A one-dimensional cluster A₄B with contact forces

The real line holds four bosons A of mass 1 and one particle B of mass 1. H = Σpᵢ²/2mᵢ + Σgᵢⱼδ(xᵢ − xⱼ) over ten pairs (ħ = 1), where g(AA) = −4 and g(AB) = −1. Is A₄B stable, and where is the bottom E of its spectrum?

Decimal bounds, including those on the margin of stability, are rounded outwards (lower ones down, upper ones up). Percentages come from the printed bounds.

A pair of reduced mass μ has the cusp exp(−κ|x|), with κ = −μg: κ(AA) = 4 × 1/2 = 2 and κ(AB) = 1 × 1/2 = 1/2. So A₂ is bound at −½ × 2 × 4 = −4 and AB is bound at −½ × 1/2 × 1 = −1/4.

Hall–Post: the internal kinetic energy is the sum of the pairs' relative ones with weights (mᵢ + mⱼ)/5, and each weight divides that pair's energy. That gives E ≥ −6 × 4/(2/5) − 4 × (1/4)/(2/5) = −125/2 = −62.5000.

Barta: E is at least the least Hψ/ψ of any positive ψ. The product ψ of the ten cusps cancels every δ, and decays in each gap at the rate a = Σκ of the pairs spanning it. With vᵢ = −∂ᵢ ln ψ/mᵢ, the three orderings up to reflection have
ordering | a | v | Hψ/ψ = −Σ½mv² | probability
AAAAB | 13/2, 9, 15/2, 2 | −13/2, −5/2, 3/2, 11/2, 2 | −169/8 − 25/8 − 9/8 − 121/8 − 2 = −85/2 | 39/56
AAABA | 13/2, 9, 15/2, 13/2 | −13/2, −5/2, 3/2, 1, 13/2 | −169/8 − 25/8 − 9/8 − 1/2 − 169/8 = −47 | 3/14
AABAA | 13/2, 9, 9, 13/2 | −13/2, −5/2, 0, 5/2, 13/2 | −169/8 − 25/8 − 25/8 − 169/8 = −97/2 | 5/56
The least value, in AABAA, proves E ≥ −97/2 = −48.5000. The probabilities go as 1/Πa, halved for AABAA with no separate mirror image, and averaging gives E ≤ −44.

The v need not be a gradient. Squaring ∂ᵢ + mᵢvᵢ proves E ≥ −max Σ½mv² whenever the separation speeds of two neighbours, before and after their exchange, add up to at least −2g: 8 for AA and 2 for AB. The optimum rounds to this, with v reversed and negated in mirror images.
ordering | v | Σ½mv²
AAAAB | −6.65, −2.65, 1.35, 5.35, 2.59 | 44.19905
AAABA | −6.45, −2.45, 1.55, 1.3, 6.06 | 44.21055
AABAA | −6.25, −2.25, 0, 2.25, 6.25 | 44.125
In AAAAB, for instance, AA has 2 × 4 = 8 and AB has −2.76 + 4.76 = 2 with AAABA. Hence E ≥ −44.21055.

For an upper bound, let the rate in a gap depend freely on the two groups that it separates: a = 6.5 for A–A₃B, 2.5 for B–A₄, 9.1 for A₂–A₂B and 7.7 for AB–A₃.
ordering | probability, rounded to sum to 1 | v | Σ½mv² | contacts Σga
AAAAB | 0.6463 | −6.5, −2.6, 1.4, 5.2, 2.5 | 42.13 | −26 − 36.4 − 30.8 − 2.5 = −95.7
AAABA | 0.2486 | −6.5, −2.6, 1.4, 1.2, 6.5 | 47.33 | −26 − 36.4 − 7.7 − 6.5 = −76.6
AABAA | 0.1051 | −6.5, −2.6, 0, 2.6, 6.5 | 49.01 | −26 − 9.1 − 9.1 − 26 = −70.2
The unrounded entries give E ≤ −44.1246, and sums of 3, 8 and 24 such functions, with identical particles told apart and then symmetrized, give −44.1448, −44.1569 and −44.1589 (3.7 s).

Against E ≤ −44.1589, relative gaps are 42% for Hall–Post, 9.8% for Barta and 0.079% for the unrounded v, whose bound is −44.1936 (8 ms). Uncertified, the optimum's multipliers (and the trial state) give probability 0.620 (0.635) to AAAAB, 0.265 (0.255) to AAABA and 0.115 (0.110) to AABAA, while ⟨δ⟩ is 3.39 (3.39) for AA and 1.78 (1.77) for AB.

The same bound on the fragments gives thresholds of −40 for B + A₄, at least −18.3438 for A + A₃B, −65/4 for AB + A₃ and at least −9.0295 for A₂ + A₂B. So A₄B is stable, by at least 4.1589 and at most 4.1936, against B + A₄.